11 repelling beads joined by 12 springs

Classical beads a to k move in three dimensions. Each of the springs ab, bc, bd, bk, cd, ce, ef, fg, fj, gh, gi, gj has the energy r²/2, and each of the 55 pairs of beads adds 1/r, r being their distance. Springs can cross. Enclose the lowest energy E₀.

Bounds are rounded outwards (lower ones down, upper ones up), the best c down, and energies in other dimensions up. Unless stated otherwise, gaps come from the printed bounds.

For any w > 0, 1/r ≥ m(w) − wr²/2 with m = (3/2)w^(1/3), and equality at w = 1/r³. Giving each pair a weight w leaves Σ m(w) plus a quadratic form in the positions, with the matrix Ω = L − L(w), where L is the springs' graph Laplacian and L(w) that of the weights. So Ω ⪰ 0 proves E₀ ≥ Σ m(w).

Equal weights. The degrees are 1, 4, 3, 2, 2, 3, 4, 1, 1, 2, 1, and det(λ − L) = λ(λ − 1)²(λ⁴ − 10λ³ + 30λ² − 26λ + 3)(λ⁴ − 12λ³ + 48λ² − 72λ + 33). Its lowest nonzero root, 0.1357, must cover the eigenvalue 11w of L(w), so w = 0.01233 (rounded down) and E₀ ≥ 19.05.

Paths. There are 12, 15, 8, 8, 8, 4 pairs at graph distances D = 1, 2, 3, 4, 5, 6. Try w = c/D³. By Cauchy–Schwarz a pair's r² is at most D times the sum of r² along a shortest path, so it loads each spring there by c/D², shared equally among such paths. The loads, divided by c, are
ce ef: 1 + 3/4 + 6/9 + 8/16 + 8/25 + 4/36 = 3.3478
bc fg: 1 + 3/4 + 3/9 + 4/16 + 6/25 + 4/36 = 2.6844
ab bk gh gi: 1 + 3/4 + 1/9 + 1/16 + 2/25 + 2/36 = 2.0592
cd fj: 1 + 1/4 + 1/9 + 2/16 + 2/25 = 1.5661
bd gj: 1 + 2/4 = 1.5
Loads up to 1 keep Ω ⪰ 0, so c ≈ 0.2987. The unrounded c gives m ≈ 1.0027, 0.5014, 0.3342, 0.2507, 0.2005, 0.1671 and E₀ ≥ 26.50. Testing Ω directly allows c = 0.3742, for 28.57.

Free weights. E is convex in the Gram matrix of the beads, so its minimum in 10 dimensions is easy to find, and its unrounded distances give the best w, here rounded down.
pairs | D | r | w | m | r in 3D
ab bk gh gi | 1 | 1.290 | 0.466 | 1.1629 | 1.29
bc fg | 1 | 1.491 | 0.301 | 1.0053 | 1.49
bd gj | 1 | 1.089 | 0.774 | 1.3772 | 1.09
cd fj | 1 | 1.072 | 0.811 | 1.3988 | 1.07
ce ef | 1 | 1.581 | 0.253 | 0.9487 | 1.58
ac ck fh fi | 2 | 2.563 | 0.0593 | 0.5849 | 2.56
ad dk hj ij | 2 | 2.125 | 0.104 | 0.7054 | 2.12
ak hi | 2 | 1.807 | 0.169 | 0.8293 | 1.81
be eg | 2 | 3.058 | 0.0349 | 0.4902 | 3.06
cf | 2 | 3.161 | 0.0316 | 0.4742 | 3.16
de ej | 2 | 2.527 | 0.0619 | 0.5934 | 2.53
ae eh ei ek | 3 | 4.047 | 0.015 | 0.3699 | 4.05
bf cg | 3 | 4.634 | 0.01 | 0.3232 | 4.63
cj df | 3 | 4.077 | 0.0147 | 0.3674 | 4.08
af ch ci fk | 4 | 5.584 | 0.00574 | 0.2686 | 5.58
bg | 4 | 6.116 | 0.00437 | 0.2452 | 6.12
bj dg | 4 | 5.503 | 0.00599 | 0.2724 | 5.50
dj | 4 | 5.054 | 0.00774 | 0.2967 | 5.05
ag bh bi gk | 5 | 7.056 | 0.00284 | 0.2124 | 7.06
aj dh di jk | 5 | 6.404 | 0.0038 | 0.2341 | 6.40
ah ai hk ik | 6 | 7.992 | 0.00195 | 0.1874 | 7.89–8.09
Ω has the diagonal 0.17, 1.932, 1.449, 0.109, 1.24, 1.449, 1.932, 0.17, 0.17, 0.109, 0.17, and exact elimination finds only the positive pivots 0.170, 0.259, 0.410, 0.005, 0.305, 0.186, 0.356, 0.001, 0.0009, 0.0004. So E₀ ≥ 31.130. Weights of 14 digits (0.02 s) give 31.14860, and with the best of 150 descents in 3D,
31.14860 ≤ E₀ ≤ 31.14873.

Relative to the upper bound, the gap is 39% with equal weights, 15% with paths, 8.3% with the best c and 0.00042% with free weights. The relaxed optimum spans 4 dimensions (numerically), with Σx² = 96.9, 1.80, 1.63, 1.63 along its principal axes. The trial has Σx² = 96.9, 3.27, 1.80. Of the gap, from unrounded values, under 0.1% is the quadratic form Ω, and the tangents lose over 99.9%, led by the row of ah (over 99.9%). The best energies found in 1D (34.4790) and in 2D (31.1998) obey the same bound.